Bounding H² instead of H: ten Majorana fermions with four couplings

The γᵢ are Hermitian, with γᵢγⱼ + γⱼγᵢ = 2δᵢⱼ, and act on 32 states, of both fermion parities. A string is a Hermitian product such as iγ₁γ₂, and squares to 1. Enclose the lowest eigenvalue E₀ of
  (a) H = −3γ₁γ₄γ₈γ₁₀ + γ₂γ₃γ₄γ₉ − γ₂γ₄γ₅γ₇ + 3γ₃γ₆γ₇γ₉
  (b) H = −2γ₁γ₄γ₈γ₁₀ − 2γ₂γ₃γ₄γ₉ + 2γ₂γ₄γ₅γ₇ − γ₃γ₆γ₇γ₉
  (c) H = γ₁γ₄γ₈γ₁₀ + γ₂γ₃γ₄γ₉ + γ₂γ₄γ₅γ₇ − γ₃γ₆γ₇γ₉

Bounds are rounded outwards (lower ones down, upper ones up). Percentages come from the rounded numbers as printed.

(a) A sum Σ aP of mutually anticommuting strings squares to Σ a², so it is at least −√(Σ a²). Splitting the terms into such groups,
  −γ₂γ₄γ₅γ₇ + 3γ₃γ₆γ₇γ₉ ≥ −√(1 + 9) = −√10
  γ₂γ₃γ₄γ₉ − 3γ₁γ₄γ₈γ₁₀ ≥ −√(1 + 9) = −√10
and E₀ ≥ −2√10 ≥ −6.3246.

In H², only commuting pairs leave cross terms:
  2(−3γ₁γ₄γ₈γ₁₀)(3γ₃γ₆γ₇γ₉) = −18γ₁γ₃γ₄γ₆γ₇γ₈γ₉γ₁₀
  2(γ₂γ₃γ₄γ₉)(−γ₂γ₄γ₅γ₇) = −2γ₃γ₅γ₇γ₉
  2(γ₂γ₃γ₄γ₉)(3γ₃γ₆γ₇γ₉) = 6γ₂γ₄γ₆γ₇
So H² = 20 − 18γ₁γ₃γ₄γ₆γ₇γ₈γ₉γ₁₀ − 2γ₃γ₅γ₇γ₉ + 6γ₂γ₄γ₆γ₇.

Grouping again,
  6γ₂γ₄γ₆γ₇ − 2γ₃γ₅γ₇γ₉ − 18γ₁γ₃γ₄γ₆γ₇γ₈γ₉γ₁₀ ≤ √(36 + 4 + 324) = 2√91
Thus H² ≤ 20 + 2√91 and E₀ ≥ −6.2514.

For an upper bound, start from the uniform mixture with γ₃γ₆γ₇γ₉ = −1, γ₁γ₄γ₈γ₁₀ = 1. With c = cos θ and s = sin θ, U = exp(iθG/2) has U†PU = cP + i·sPG if P anticommutes with G. Apply U in turn for
  G = iγ₁γ₂γ₃γ₈γ₉γ₁₀, c₁ = 24/25, s₁ = 7/25
  G = iγ₂γ₃γ₄γ₅γ₆γ₉, c₂ = 40/41, s₂ = 9/41
Only products of the fixed strings have nonzero means in the starting state, so ⟨γ₁γ₄γ₈γ₁₀⟩ = c₁c₂ = 192/205, ⟨γ₂γ₃γ₄γ₉⟩ = −s₁ = −7/25, ⟨γ₂γ₄γ₅γ₇⟩ = s₂ = 9/41, ⟨γ₃γ₆γ₇γ₉⟩ = −c₂ = −40/41. This gives ⟨H⟩ = −3·(192/205) − 7/25 − 9/41 + 3·(−40/41) = −6392/1025 ≤ −6.2360.

Hence −6.2514 ≤ E₀ ≤ −6.2360, a gap of 0.25% of the trial energy's depth below the spectrum's mean (at 0). Numerically (uncertified) E₀ ≈ −6.2513, so the upper bound has over 99% of the slack.

(b) Grouping the terms,
  2γ₂γ₄γ₅γ₇ − γ₃γ₆γ₇γ₉ ≥ −√(4 + 1) = −√5
  −2γ₂γ₃γ₄γ₉ − 2γ₁γ₄γ₈γ₁₀ ≥ −√(4 + 4) = −2√2
and E₀ ≥ −2√2 − √5 ≥ −5.0645.

The cross terms are
  2(−2γ₁γ₄γ₈γ₁₀)(−γ₃γ₆γ₇γ₉) = 4γ₁γ₃γ₄γ₆γ₇γ₈γ₉γ₁₀
  2(−2γ₂γ₃γ₄γ₉)(2γ₂γ₄γ₅γ₇) = −8γ₃γ₅γ₇γ₉
  2(−2γ₂γ₃γ₄γ₉)(−γ₃γ₆γ₇γ₉) = 4γ₂γ₄γ₆γ₇
So H² = 13 + 4γ₁γ₃γ₄γ₆γ₇γ₈γ₉γ₁₀ − 8γ₃γ₅γ₇γ₉ + 4γ₂γ₄γ₆γ₇.

Grouping again,
  4γ₂γ₄γ₆γ₇ − 8γ₃γ₅γ₇γ₉ + 4γ₁γ₃γ₄γ₆γ₇γ₈γ₉γ₁₀ ≤ √(16 + 64 + 16) = 4√6
Thus H² ≤ 13 + 4√6 and E₀ ≥ −4.7748.

For an upper bound, start from the uniform mixture with γ₂γ₄γ₅γ₇ = −1, γ₂γ₃γ₄γ₉ = 1. Apply U in turn for
  G = iγ₁γ₂γ₅γ₇γ₈γ₁₀, c₁ = 15/17, s₁ = −8/17
  G = iγ₂γ₃γ₄γ₅γ₆γ₉, c₂ = 24/25, s₂ = −7/25
Then ⟨γ₁γ₄γ₈γ₁₀⟩ = −s₁c₂ = 192/425, ⟨γ₂γ₃γ₄γ₉⟩ = c₁ = 15/17, ⟨γ₂γ₄γ₅γ₇⟩ = −c₁c₂ = −72/85, ⟨γ₃γ₆γ₇γ₉⟩ = −c₁s₂ = 21/85. This gives ⟨H⟩ = −2·(192/425) − 2·(15/17) + 2·(−72/85) − 21/85 = −1959/425 ≤ −4.6094.

Hence −4.7748 ≤ E₀ ≤ −4.6094, a gap of 3.6% of the trial energy's depth below the spectrum's mean (at 0). Numerically E₀ ≈ −4.7747, so the upper bound has over 99% of the slack.

(c) Grouping the terms,
  γ₂γ₄γ₅γ₇ − γ₃γ₆γ₇γ₉ ≥ −√(1 + 1) = −√2
  γ₂γ₃γ₄γ₉ + γ₁γ₄γ₈γ₁₀ ≥ −√(1 + 1) = −√2
and E₀ ≥ −2√2 ≥ −2.8285.

The cross terms are
  2(γ₁γ₄γ₈γ₁₀)(−γ₃γ₆γ₇γ₉) = −2γ₁γ₃γ₄γ₆γ₇γ₈γ₉γ₁₀
  2(γ₂γ₃γ₄γ₉)(γ₂γ₄γ₅γ₇) = 2γ₃γ₅γ₇γ₉
  2(γ₂γ₃γ₄γ₉)(−γ₃γ₆γ₇γ₉) = −2γ₂γ₄γ₆γ₇
So H² = 4 − 2γ₁γ₃γ₄γ₆γ₇γ₈γ₉γ₁₀ + 2γ₃γ₅γ₇γ₉ − 2γ₂γ₄γ₆γ₇.

Grouping again,
  −2γ₂γ₄γ₆γ₇ + 2γ₃γ₅γ₇γ₉ − 2γ₁γ₃γ₄γ₆γ₇γ₈γ₉γ₁₀ ≤ √(4 + 4 + 4) = 2√3
Thus H² ≤ 4 + 2√3 and E₀ ≥ −2.7321.

For an upper bound, start from the uniform mixture with γ₂γ₃γ₄γ₉ = −1, γ₃γ₆γ₇γ₉ = 1. Apply U in turn for
  G = iγ₂γ₃γ₄γ₅γ₆γ₉, c₁ = 21/29, s₁ = 20/29
  G = iγ₁γ₂γ₃γ₈γ₉γ₁₀, c₂ = 15/17, s₂ = 8/17
Then ⟨γ₁γ₄γ₈γ₁₀⟩ = −s₂ = −8/17, ⟨γ₂γ₃γ₄γ₉⟩ = −c₂ = −15/17, ⟨γ₂γ₄γ₅γ₇⟩ = −s₁c₂ = −300/493, ⟨γ₃γ₆γ₇γ₉⟩ = c₁ = 21/29. This gives ⟨H⟩ = −8/17 − 15/17 − 300/493 − 21/29 = −1324/493 ≤ −2.6855.

Hence −2.7321 ≤ E₀ ≤ −2.6855, a gap of 1.7% of the trial energy's depth below the spectrum's mean (at 0). Numerically E₀ ≈ −2.73205, so the upper bound has over 99% of the slack.